Which solvable potential comes closest to a stretched-exponential well in two dimensions?

In the continuum in two dimensions, H = −∇² + V(r) (ħ = 1, mass ½), with V(r) = −5e^(−√r). With n radial nodes, bound the levels (n = 0, |m| = 1), (n = 0, |m| = 2), (n = 1, |m| = 1) and (n = 2, m = 0) by pointwise comparison with solvable potentials. Errors, in brackets, are relative to the binding energy.

Bounds are rounded outwards (lower ones down, upper ones up). Errors and the gap come from the printed numbers.

Let U be V plus the centrifugal term. If U − W ≥ c everywhere, min–max puts each level above c plus W's level, and U − W ≤ c puts it below. Each c is proved in interval arithmetic, for rounded parameters. Only some of the forms tried are listed. On each side the last is the best, leaving aside any that barely improves on a simpler one. Errors are measured from the middle of the node count's interval.

For n = 0, |m| = 1, U = −5e^(−√r) + 0.75/r², and a validated node count gives −0.5886 < E < −0.5885.
- The Coulomb form, W = s(s − 1)/r² − b/r, has the level −b²/(2n + 2s)². With s = 1.5 and b = 1.93: W = 0.75/r² − 1.93/r and U − W ≥ −0.2583, tightest at r ≈ 2.3. Adding −(1.93/3)² ≈ −0.4139 gives E ≥ −0.673 (14%).
- The Pöschl–Teller form, W = α²s(s − 1)/sinh²(αr) − α²b(b + 1) sech²(αr), has the level −α²(b − s − 2n)² if b > s + 2n. With α = 0.37, s = 1.27 and b = 2.44: W = 0.04694301/sinh²(0.37r) − 1.14908384 sech²(0.37r) and U − W ≥ −0.4273, tightest at r ≈ 1.2 and 3.7. Adding −(0.37·1.17)² ≈ −0.1874 gives E ≥ −0.615 (4.5%).
- From below, the search found no gain from moving s away from 1.5 in the Coulomb form.
- Pöschl–Teller, with α = 0.25, s = 1.5 and b = 4.36: W = 0.046875/sinh²(0.25r) − 1.4606 sech²(0.25r) and U − W ≤ 0.0032, tightest at r ≈ 2.8 and ∞. Adding −(0.25·2.86)² ≈ −0.5112 gives E ≤ −0.508 (14%).
- Kratzer, with s = 2.21 and b = 3.67: W = 2.6741/r² − 3.67/r and U − W ≤ 0.1387, tightest at r ≈ 1.9 and 11. Adding −(3.67/4.42)² ≈ −0.6894 gives E ≤ −0.550 (6.5%).
- The trigonometric Rosen–Morse form, W = s(s − 1)α²/sin²(αr) − bα cot(αr), has the level −b²/(2n + 2s)² + α²(n + s)² inside a wall at π/α. With α = 0.22, s = 1.85 and b = 2.39: W = 0.076109/sin²(0.22r) − 0.5258 cot(0.22r) and U − W ≤ −0.323, tightest at r ≈ 1.3 and 3.8. Adding 0.407² − (2.39/3.7)² ≈ −0.2516 gives E ≤ −0.574 (2.5%).
The gap is 7.0%. This is how far the two best curves lie from U:
r | 0.92 | 1.7 | 2.9 | 4.5 | 6.5
probability inside r | 2% | 14% | 50% | 85% | 98%
Pöschl–Teller, below | 0.0331 | 0.0173 | 0.0085 | 0.0111 | 0.0897
trigonometric Rosen–Morse, above | 0.0281 | 0.0054 | 0.0040 | 0.0031 | 0.0530

For n = 0, |m| = 2, U = −5e^(−√r) + 3.75/r², and a validated node count gives −0.26517 < E < −0.26516.
- Coulomb, with s = 2.5 and b = 2.7: W = 3.75/r² − 2.7/r and U − W ≥ −0.0017, tightest at r ≈ 4.0 and ∞. Adding −(2.7/5)² ≈ −0.2916 gives E ≥ −0.294 (11%).
- Pöschl–Teller, with α = 0.21, s = 1.99 and b = 3.59: W = 0.08688141/sinh²(0.21r) − 0.72668421 sech²(0.21r) and U − W ≥ −0.16072, tightest at r ≈ 2.8 and 6.5. Adding −(0.21·1.6)² ≈ −0.11290 gives E ≥ −0.2737 (3.2%).
- Pöschl–Teller, with α = 0.17, s = 2.5 and b = 5.3: W = 0.108375/sinh²(0.17r) − 0.964971 sech²(0.17r) and U − W ≤ 0.0012, tightest at r ≈ 5.0 and 120. Adding −(0.17·2.8)² ≈ −0.2266 gives E ≤ −0.225 (15%).
- Kratzer, with s = 3.07 and b = 4.02: W = 6.3549/r² − 4.02/r and U − W ≤ 0.1664, tightest at r ≈ 3.2 and 7.3. Adding −(4.02/6.14)² ≈ −0.42866 gives E ≤ −0.2622 (1.1%).
- Trigonometric Rosen–Morse, with α = 0.05, s = 3.01 and b = 3.81: W = 0.01512525/sin²(0.05r) − 0.1905 cot(0.05r) and U − W ≤ 0.11528, tightest at r ≈ 2.9 and 6.4. Adding 0.1505² − (3.81/6.02)² ≈ −0.37790 gives E ≤ −0.2626 (0.97%).

For n = 1, |m| = 1, U = −5e^(−√r) + 0.75/r², and a validated node count gives −0.2055 < E < −0.2054.
- Coulomb, with s = 1.5 and b = 2.7: W = 0.75/r² − 2.7/r and U − W ≥ −0.0017, tightest at r ≈ 4.0 and ∞. Adding −(2.7/5)² ≈ −0.2916 gives E ≥ −0.294 (43%).
- Pöschl–Teller, with α = 0.24, s = 1.17 and b = 4.08: W = 0.01145664/sinh²(0.24r) − 1.19384064 sech²(0.24r) and U − W ≥ −0.1877, tightest at r ≈ 1.2 and 7.5. Adding −(0.24·0.91)² ≈ −0.0477 gives E ≥ −0.236 (15%).
- Pöschl–Teller, with α = 0.14, s = 1.5 and b = 5.93: W = 0.0147/sinh²(0.14r) − 0.80546004 sech²(0.14r) and U − W ≤ 0.0003, tightest at r ≈ 6.4 and ∞. Adding −(0.14·2.43)² ≈ −0.1157 gives E ≤ −0.115 (44%).
- Kratzer, with s = 2.22 and b = 3.68: W = 2.7084/r² − 3.68/r and U − W ≤ 0.137, tightest at r ≈ 11. Adding −(3.68/6.44)² ≈ −0.3265 gives E ≤ −0.189 (8.0%).
- Trigonometric Rosen–Morse, with α = 0.078, s = 2.04 and b = 3.17: W = 0.0129078144/sin²(0.078r) − 0.24726 cot(0.078r) and U − W ≤ 0.0221, tightest at r ≈ 8.4. Adding 0.23712² − (3.17/6.08)² ≈ −0.2156 gives E ≤ −0.193 (6.1%).

For n = 2, m = 0, U = −5e^(−√r) − 0.25/r², and a validated node count gives −0.1404 < E < −0.1403.
- Coulomb, with s = 0.5 and b = 2.7: W = −0.25/r² − 2.7/r and U − W ≥ −0.0017, tightest at r ≈ 4.0 and ∞. Adding −(2.7/5)² ≈ −0.2916 gives E ≥ −0.294 (109%).
- Pöschl–Teller, with α = 0.12, s = 0.5 and b = 6.31: W = −0.0036/sinh²(0.12r) − 0.66421584 sech²(0.12r) and U − W ≤ 0, tightest at r ≈ 7.9 and ∞. Adding −(0.12·1.81)² ≈ −0.0472 gives E ≤ −0.047 (67%).
- Kratzer, with s = 1.68 and b = 3.29: W = 1.1424/r² − 3.29/r and U − W ≤ 0.1094, tightest at r ≈ 1.4 and 14. Adding −(3.29/7.36)² ≈ −0.1998 gives E ≤ −0.090 (36%).

By these comparisons, the step from (n = 0, |m| = 2) up to (n = 1, |m| = 1) is between 0.026 and 0.081, which proves their order.